Exactly solvable pieces for the SU(3) Heisenberg model on the columnar dimer square lattice, J = (1, 1/2, 1/3)

SU(3) spins, each with three colours, sit on the infinite columnar dimer square lattice. Its 2D cell has two sites (A1, A2), and A2(−1,0) is A2 shifted by (−1,0) cells. Each cell's four bonds form three symmetry classes:
class 1, J₁ = 1: A1–A2 (making dimers)
class 2, J₂ = 1/2: A1–A2(−1,0) (making dimers)
class 3, J₃ = 1/3: A1–A1(0,1), A2–A2(0,1) (making chains)
H = Σ J Pᵢⱼ counts each bond once, and Pᵢⱼ swaps two sites' colours. Bound the ground-state energy per site, e.

Decimal bounds are rounded outwards (lower ones down, upper ones up). Gaps and percentages come from the printed numbers.

Let pₖ be the mean of ⟨P⟩ over class k. The classes have 1/2, 1/2 and 1 bonds per site, so e = (1/2)p₁ + (1/4)p₂ + (1/3)p₃. An operator inequality on a small piece, averaged over its symmetry copies, constrains p₁, p₂ and p₃ in any state. Minimizing e under such constraints gives a lower bound. A piece's sites are numbered as listed. The sum C of all swaps within a set equals Σ (column − row) over the boxes of its Young diagram, which has at most three rows, and subsets' diagrams combine by the Littlewood–Richardson rule. Diagrams are given by row lengths, in the order of the C terms.

Single bonds allow −1 ≤ p₁, p₂, p₃ ≤ 1, so e ≥ −13/12, with the optimum p = (−1, −1, −1).

Stars.
(a) On the three-arm star {A1, A2, A1(0,1), A2(−1,0)}, P₁₂+P₁₃+P₁₄ = C(1…4) − C(2…4) has minimum −2, at [2,1,1] [2,1] (C = −2, 0), and next −1, at [3,1] [3] (C = 2, 3). Its bonds 1–2 (class 1), 1–4 (class 2) and 1–3 (class 3) give p₁ + p₂ + p₃ ≥ −2, which the last optimum's −3 violates.
(b) On the four-arm star {A1, A2, A1(0,1), A1(0,−1), A2(−1,0)}, P₁₂+P₁₃+P₁₄+P₁₅ = C(1…5) − C(2…5) has minimum −2, at [2,2,1] [2,2] (C = −2, 0) and [3,1,1] [3,1] (C = 0, 2), and next −1, at [4,1] [4] (C = 5, 6). Its bonds 1–2 (class 1), 1–5 (class 2) and 1–3, 1–4 (class 3) give p₁ + p₂ + 2p₃ ≥ −2, which the last optimum's −4 violates.
By p₁ ≥ −1, (a) and (b), e = (1/4)p₁ + (1/6)(p₁ + p₂ + p₃) + (1/12)(p₁ + p₂ + 2p₃) ≥ −1/4 − 1/3 − 1/6 = −3/4, now at p = (−1, −1, 0).

Complete multipartite pieces.
(c) On the square {A1, A2(0,1), A2, A1(0,1)} (opposite corners first), P₁₃+P₁₄+P₂₃+P₂₄ = C(1…4) − C(3,4) − C(1,2) has minimum −2, at [2,1,1] [2] [1,1] (C = −2, 1, −1) and [2,2] [2] [2] (C = 0, 1, 1), up to swapping like groups of sites, and next 0, for example at [2,1,1] [1,1] [1,1] (C = −2, −1, −1). Its bonds 1–3, 2–4 (class 1) and 1–4, 2–3 (class 3) give 2p₁ + 2p₃ ≥ −2, which the last optimum's −2 just meets.
They gain nothing, as p = (−1, −1, 0) still satisfies both inequalities kept for these pieces. The other is 2p₂ + 2p₃ ≥ −2, from equal weights on the square {A1, A2(−1,1), A1(0,1), A2(−1,0)} (opposite corners first).

Trial states give upper bounds.
A group of n sites, antisymmetrized in n colours, has P = −1 inside. Between groups of n and m sites with s colours in common, ⟨P⟩ = s/(nm).
Colour {A1, A2} with 1,2 and {A1(0,1), A2(0,1)} with 1,3, and repeat by (1,1) and (0,2). Then p₁ = −1, p₂ = 1/4 and p₃ = 1/4, so e ≤ −17/48 < −0.3541.
Random colours have e = 13/36, and the trial state gains 103/144 on that.

Each row keeps the pieces above it, except in the last column. Gaps run from the exact fractions above to the −17/48 of the trial state, relative to that gain.
pieces added | inequalities kept for these pieces (the strongest for each left side) | e ≥ | gap | e ≥ from these and single bonds
single bonds | 6 | −1.0834 | 102% | −1.0834
stars | 8 | −0.7500 | 55% | −0.7500
complete multipartite pieces | 2 | −0.7500 | 55% | −0.7500
The last column also rests on:
  for complete multipartite pieces, e = (1/6)p₁ + (1/4)p₂ + (1/6)(2p₁ + 2p₃) ≥ −1/6 − 1/4 − 1/3 = −3/4
Of the inequalities kept in all rows together, six aren't printed above, as no bound in the table needs them.

So −0.7500 ≤ e ≤ −0.3541. The trial state leaves slack 0 in p₁ ≥ −1, 3/2 in (a) and 7/4 in (b). Multiplied by 1/4, 1/6 and 1/12, that is 0%, 63% and 37% of the gap of 19/48. With e ≤ −17/48, single bonds and the lettered inequalities force p₁ ≤ 0.188; p₂ ≤ 0.584; p₃ ≥ −0.950.

With unweighted pieces alone, the bound depends on the number of colours as follows:
colours | inequalities that decide | e ≥
2 | p₁ + p₂ ≥ −1 (two-arm star); p₁ + p₃ ≥ −1 (two-arm star); p₁ + 2p₃ ≥ −1 (three-arm star) | −1/2
3 | p₁ ≥ −1 (bond); p₁ + p₂ + p₃ ≥ −2 (three-arm star); p₁ + p₂ + 2p₃ ≥ −2 (four-arm star) | −3/4
4 | p₁ ≥ −1 (bond); p₂ ≥ −1 (bond); p₁ + p₂ + 2p₃ ≥ −3 (four-arm star) | −11/12
5, 6 or 8 | p₁ ≥ −1 (bond); p₂ ≥ −1 (bond); p₃ ≥ −1 (bond) | −13/12